Quantum Max Cut on a graph with 14 vertices and 18 edges

On 14 qubits, hᵢⱼ = (1 − SWAPᵢⱼ)/2 projects on a singlet. Bound the top eigenvalue λ of Σ hᵢⱼ over the 18 edges 1–2, 1–6, 2–3, 2–6, 3–4, 3–12, 4–5, 5–6, 6–7, 7–8, 8–9, 9–10, 9–13, 9–14, 10–11, 11–12, 12–13, 13–14.

Bounds are rounded outwards (lower ones down, upper ones up). Percentages come from the printed bounds, and the share of λ that the matching achieves is rounded down.

Any state's score bounds λ from below. A maximum cut, {1,3,5,7,9,11,13} | {2,4,6,8,10,12,14}, misses 2–6, 9–13, and scores 16/2 as a product state. Singlets on the matching 1–6, 2–3, 4–5, 7–8, 9–14, 10–11, 12–13 leave 1/4 on the other edges, and score 7 + 11/4 = 9.75.

From above, a star of d edges has Σh ≤ (d+1)/2, so the positive parts of 2⟨h⟩ − 1 form a fractional matching. Its dual, yᵢ + yⱼ ≥ 1 with y = 1/2 on every vertex, gives λ ≤ (18 + 7)/2 = 12.5.

Squares of Hermitian operators are nonnegative, and expand by h² = h and {hᵢⱼ, hᵢₖ} = (hᵢⱼ + hᵢₖ − hⱼₖ)/2. Images are under (1 14)(2 13)(3 12)(4 11)(5 10)(6 9)(7 8).
  (7 − 4(h₁,₂ + h₂,₃) − 2h₂,₆)² = 49 − 28(h₁,₂ + h₂,₃) − 16h₂,₆ − 8h₁,₃ − 4(h₁,₆ + h₃,₆), weight 9, 2 images
  (8 − 5h₂,₃ − 4h₃,₄ − 3h₃,₁₂)² = 64 − 37.5h₂,₃ − 32h₃,₄ − 25.5h₃,₁₂ − 10h₂,₄ − 7.5h₂,₁₂ − 6h₄,₁₂, weight 19, 2 images
  (7 − 4h₃,₄ − 5h₄,₅)² = 49 − 30h₃,₄ − 35h₄,₅ − 10h₃,₅, weight 12, 2 images
  (3 − 2(h₄,₅ + h₅,₆))² = 9 − 6(h₄,₅ + h₅,₆) − 2h₄,₆, weight 91, 2 images
  (8 − 2h₁,₆ − h₂,₆ − 4h₅,₆ − 5h₆,₇)² = 64 − 18h₁,₆ − 9.5h₂,₆ − 32h₅,₆ − 37.5h₆,₇ − h₁,₂ − 4h₁,₅ − 5h₁,₇ − 2h₂,₅ − 2.5h₂,₇ − 10h₅,₇, weight 13, 2 images
  (3 − 2(h₆,₇ + h₇,₈))² = 9 − 6(h₆,₇ + h₇,₈) − 2h₆,₈, weight 80, 2 images
  (3 − 2(h₁,₂ + h₁,₆ + h₂,₆))² = 9 − 6(h₁,₂ + h₁,₆ + h₂,₆), weight 117, 2 images
The weighted sum is ≥ 0, with constant 2×9×49 + 2×19×64 + 2×12×49 + 2×91×9 + 2×13×64 + 2×80×9 + 2×117×9 = 11338. Dropping non-edges, each coefficient of −h should reach 968:
  1–2, 13–14: 9×28 + 13×1 + 117×6 = 967, short by 1 each
  1–6, 9–14: 9×4 + 13×18 + 117×6 = 972
  2–3, 12–13: 9×28 + 19×37.5 = 964.5, short by 3.5 each
  2–6, 9–13: 9×16 + 13×9.5 + 117×6 = 969.5
  3–4, 11–12: 19×32 + 12×30 = 968
  3–12: 2×19×25.5 = 969
  4–5, 10–11: 12×35 + 91×6 = 966, short by 2 each
  5–6, 9–10: 91×6 + 13×32 = 962, short by 6 each
  6–7, 8–9: 13×37.5 + 80×6 = 967.5, short by 0.5 each
  7–8: 2×80×6 = 960, short by 8
Since h ≤ 1, λ ≤ (11338 + 34)/968 < 11.7480.

Diagonalization certifies 10.8909 ≤ λ ≤ 10.8910. Measured from the lower end, the stars are 15% off and these squares 7.9%. At level k of a hierarchy, a semidefinite program finds the best sum of squares of degree-k polynomials in Paulis or swaps:
  Pauli level 1 (49 moments): λ ≤ 15.1759, 39% off
  swap level 1 (1582 moments, 2 s): λ ≤ 11.1155, 2.1% off
  Pauli level 2 (1582 moments, 3 s): λ ≤ 10.9446, 0.49% off

Uncertified ⟨h⟩ at swap level 1 (in brackets, the top eigenstate), for one edge of each symmetry class: 0.75 (0.77) on 1–2, 0.55 (0.56) on 1–6, 0.68 (0.67) on 2–3, 0.19 (0.12) on 2–6, 0.63 (0.64) on 3–4, 0.60 (0.53) on 3–12, 0.77 (0.74) on 4–5, 0.65 (0.67) on 5–6, 0.67 (0.62) on 6–7, 0.76 (0.77) on 7–8.

By the printed squares alone, the matching achieves 9.75/11.7480 ≥ 82.9% of λ.